A one-dimensional mixture of one Bose gas and three Fermi gases with contact repulsion

Spinless particles fill an infinite line, with ħ = 1, total density 1 and pair potentials λc δ(x − x′). We bound the ground-state energy per particle, E, at λ = 0.02, 0.2, 0.5 and 10.

Species | Density | Mass | c with A | c with B | c with C | c with D
A (boson) | 0.3 | 1 | 5 | 2 | 0 | 2
B (fermion) | 0.3 | 2 | 2 | – | 4 | 4
C (fermion) | 0.1 | 1.25 | 0 | 4 | – | 1
D (fermion) | 0.3 | 0.5 | 2 | 4 | 1 | –

Bounds on E and e(γ) are rounded outwards (lower ones down, upper ones up). Gaps come from the printed numbers.

A Lieb–Liniger gas of density n, inverse mass μ and coupling g has the energy density μn³e(γ)/2, with γ = g/(μn). Here e rises from γ at weak coupling to π²/3, and is enclosed from its integral equation, at the unrounded γ. The lowest state of any symmetry is bosonic, so this is a lower bound for any set of species that share μ and g. Split H into such pieces, where the μ's of those that hold a species add to at most its 1/mass, and the g's of those that hold a pair to at most its λc. The pieces' energies add to a lower bound. Like fermions never meet, so their coupling counts as ∞.

λ | Piece | n | μ | g | γ | e(γ) ≥ | Energy
0.02 | ABD | 0.9 | 0.031 | 0.04 | 1.43 | 0.83493 | 0.009434
0.02 | BCD | 0.7 | 0.01 | 0.02 | 2.86 | 1.3138 | 0.002253
0.02 | BC | 0.4 | 0.018 | 0.06 | 8.33 | 2.1773 | 0.001254
0.02 | BD | 0.6 | 0.0077 | 0.02 | 4.33 | 1.6496 | 0.001372
0.02 | A | 0.3 | 0.969 | 0.06 | 0.206 | 0.16935 | 0.002215
0.02 | B | 0.3 | 0.4333 | ∞ | ∞ | 3.2898 | 0.019244
0.02 | C | 0.1 | 0.772 | ∞ | ∞ | 3.2898 | 0.001270
0.02 | D | 0.3 | 1.9513 | ∞ | ∞ | 3.2898 | 0.086662
So E ≥ 0.1237.
0.2 | ABD | 0.9 | 0.25 | 0.4 | 1.78 | 0.97043 | 0.0884
0.2 | BCD | 0.7 | 0.087 | 0.2 | 3.28 | 1.4239 | 0.0212
0.2 | BC | 0.4 | 0.098 | 0.6 | 15.3 | 2.5834 | 0.0081
0.2 | BD | 0.6 | 0.063 | 0.2 | 5.29 | 1.8155 | 0.0124
0.2 | A | 0.3 | 0.75 | 0.6 | 2.67 | 1.2606 | 0.0128
0.2 | B | 0.3 | 0.002 | ∞ | ∞ | 3.2898 | 0.0001
0.2 | C | 0.1 | 0.615 | ∞ | ∞ | 3.2898 | 0.0010
0.2 | D | 0.3 | 1.6 | ∞ | ∞ | 3.2898 | 0.0711
So E ≥ 0.215.
0.5 | ABD | 0.9 | 0.34 | 1 | 3.27 | 1.420 | 0.1760
0.5 | BCD | 0.7 | 0.1 | 0.5 | 7.14 | 2.058 | 0.0353
0.5 | BD | 0.6 | 0.058 | 0.5 | 14.4 | 2.546 | 0.0159
0.5 | A | 0.3 | 0.66 | 1.5 | 7.58 | 2.104 | 0.0187
0.5 | B | 0.3 | 0.002 | ∞ | ∞ | 3.289 | 0.0001
0.5 | C | 0.1 | 0.7 | ∞ | ∞ | 3.289 | 0.0012
0.5 | D | 0.3 | 1.502 | ∞ | ∞ | 3.289 | 0.0667
So E ≥ 0.313. Unused coupling: BC 1.5.
10 | ABD | 0.9 | 0.5 | 14 | 31.1 | 2.906 | 0.530
10 | AD | 0.6 | 0.5 | 5.84 | 19.5 | 2.711 | 0.146
10 | CD | 0.4 | 0.8 | 10 | 31.3 | 2.907 | 0.074
10 | D | 0.3 | 0.2 | ∞ | ∞ | 3.289 | 0.009
So E ≥ 0.75. Unused coupling: AA 30.16, AB 6, AD 0.16, BC 40, BD 26.

From above, a group of species shares one Lieb–Liniger wavefunction, with μ averaged over its particles and g over its pairs. Groups that overlap are independent, and add the mean field λc n n′ for each two of their species. Separate domains divide the line; n is then the density inside one, and its energy is weighted by its share.

λ | Group | Domain (share) | n | μ | g | γ | e(γ) ≤ | Energy
0.02 | A | 1 (1) | 0.3 | 1 | 0.1 | 0.333 | 0.2589 | 0.00350
0.02 | B | 1 (1) | 0.3 | 0.5 | ∞ | ∞ | 3.290 | 0.02221
0.02 | C | 1 (1) | 0.1 | 0.8 | ∞ | ∞ | 3.290 | 0.00132
0.02 | D | 1 (1) | 0.3 | 2 | ∞ | ∞ | 3.290 | 0.08883
Mean field adds 0.01740, so E ≤ 0.1333.
0.2 | A | 1 (1) | 0.3 | 1 | 1 | 3.33 | 1.436 | 0.0194
0.2 | B | 1 (1) | 0.3 | 0.5 | ∞ | ∞ | 3.290 | 0.0222
0.2 | C | 1 (1) | 0.1 | 0.8 | ∞ | ∞ | 3.290 | 0.0013
0.2 | D | 1 (1) | 0.3 | 2 | ∞ | ∞ | 3.290 | 0.0888
Mean field adds 0.1740, so E ≤ 0.306.
0.5 | A | 1 (1) | 0.3 | 1 | 2.5 | 8.33 | 2.178 | 0.0294
0.5 | BC | 1 (1) | 0.4 | 0.575 | ∞ | ∞ | 3.290 | 0.0605
0.5 | D | 1 (1) | 0.3 | 2 | ∞ | ∞ | 3.290 | 0.0888
Mean field adds 0.3750, so E ≤ 0.554.
10 | A | 1 (0.32) | 15/16 | 1 | 50 | 53.3 | 3.057 | 0.403
10 | C | 1 (0.32) | 5/16 | 0.8 | ∞ | ∞ | 3.290 | 0.013
10 | B | 2 (0.26) | 15/13 | 0.5 | ∞ | ∞ | 3.290 | 0.329
10 | D | 3 (0.42) | 5/7 | 2 | ∞ | ∞ | 3.290 | 0.504
So E ≤ 1.25.

Method | λ = 0.02 | λ = 0.2 | λ = 0.5 | λ = 10
E ≥, pieces of one species (0.03 s per λ) | 0.1158 | 0.131 | 0.141 | 0.15
E ≥, pieces of up to two species (0.08 s) | 0.1212 | 0.194 | 0.267 | 0.53
E ≥, pieces of up to three species (0.1 s) | 0.1237 | 0.215 | 0.313 | 0.75
E ≥, pieces of up to four species (0.1 s) | 0.1237 | 0.215 | 0.313 | 0.75
E ≤, all independent | 0.1333 | 0.306 | 0.577 | 8.86
E ≤, one group | 1.8588 | 1.859 | 1.859 | 1.86
E ≤, all apart | 0.7342 | 1.031 | 1.229 | 1.66
E ≤, best grouping | 0.1333 | 0.306 | 0.554 | 1.25
best gap/upper bound | 7.2% | 30% | 44% | 40%